Two proposed lower bounds for three attracting masses, 3, 5 and 5

In the 3D continuum (ħ = 1), three particles with masses 3, 5 and 5 have
H = p₁²/6 + p₂²/10 + p₃²/10 − 1/r₁₂ − 1/r₁₃ − 2/r₂₃.
E is the bottom of the spectrum at zero total momentum, with no exchange symmetry imposed.
Test these claims.
(a) The local energy of exp(−15r₁₂/8 − 15r₁₃/8 − 5r₂₃) is −55/8 − (75/64)·cos θ₁ − (15/8)·cos θ₂ − (15/8)·cos θ₃, with θᵢ the angle at i. A triangle's cosines sum to at most 3/2, at 60°, so E ≥ −55/8 − (75/64 + 15/8 + 15/8)/2.
(b) With reduced masses 15/8, 15/8 and 5/2, no pair can lie below its own ground state, so E ≥ −15/16 − 15/16 − 5.

Final and intermediate bounds are rounded outwards (lower ones down, upper ones up) unless marked otherwise, with their coefficients rounded in the safe direction. The gap comes from the printed bounds.

1. A trial state. Any state's mean energy bounds E from above. Put r₁₂ = x + y, r₁₃ = x + z, r₂₃ = y + z, with volume r₁₂r₁₃r₂₃ dx dy dz. For the weight exp(−αx − βy − γz), let Π = αβγ. In units of 1/Π³, the overlap (the integral of 1) is 2(α + β + γ)(αβ + αγ + βγ) − 4Π, and the integral of 1/r₁₂ is 2α²β² + (α + β + γ)Π. By parts, ψ = e^(−F) has ⟨p²⟩ = ⟨∇²F⟩/2. Take ψ = exp(−r₁₂ − r₁₃ − 5r₂₃/2).
ψ² has (α, β, γ) = (4, 7, 7), Π = 196 and overlap 2·18·105 − 4·196 = 2996. 1/r₁₂ gives 2·28² + 3528 = 5096, 1/r₁₃ gives 2·28² + 3528 = 5096 and 1/r₂₃ gives 2·49² + 3528 = 8330.
Then p₁² gives 5096 + 5096 = 10192, p₂² gives 5096 + (5/2)·8330 = 25921 and p₃² gives 5096 + (5/2)·8330 = 25921. The kinetic energy is (1/6)·10192 + 0.1·25921 + 0.1·25921 = 103243/15 and the net attraction is 5096 + 5096 + 2·8330 = 26852.
Multiplying the exponents by λ gives ⟨H⟩ ≤ 2.298λ² − 8.962λ. At λ ≈ 1.950, E ≤ −8.962²/(4·2.298) ≤ −8.73.

2. A bound that holds. Each of these momenta is conjugate to its pair's separation, and is squared using p₁ + p₂ + p₃ = 0:
k₁₂ = 0.8p₁ − p₂/5, k₁₂² = 0.8p₁² + p₂²/5 − 0.16p₃²
k₁₃ = 0.8p₁ − p₃/5, k₁₃² = 0.8p₁² − 0.16p₂² + p₃²/5
k₂₃ = p₂/2 − p₃/2, k₂₃² = −p₁²/4 + p₂²/2 + p₃²/2
The kinetic energy is at least 65k₁₂²/486 + 65k₁₃²/486 + 46k₂₃²/243, term by term:
p₁²: 0.8·(65/486) + 0.8·(65/486) − (1/4)(46/243) = 1/6
p₂²: 0.2·(65/486) − 0.16·(65/486) + (1/2)(46/243) = 0.1
p₃²: −0.16·(65/486) + 0.2·(65/486) + (1/2)(46/243) = 0.1
As ak² − g/r ≥ −g²/(4a), E ≥ −(2/(65/486) + 4/(46/243))/4 ≥ −9.03.

3. The claims.
(a) comes to −9.33 (rounded up). That's true, as E ≥ −9.03, but the argument fails. With unequal weights the equilateral triangle isn't the worst: the cosine terms reach ((15/8)·(15/8)/(75/64) + (15/8)·(75/64)/(15/8) + (15/8)·(75/64)/(15/8))/2 ≈ 2.672, not 2.461.
(b) comes to −6.88 (rounded down), and is false: the trial state lies at least 1.85 below it. At zero total momentum the pairs' kinetic energies add up to the total only with the weights (mᵢ + mⱼ)/13, which are 8/13, 8/13 and 10/13.

Result: −9.03 ≤ E ≤ −8.73. The gap is 3.4% of the trial state's total binding, 8.73.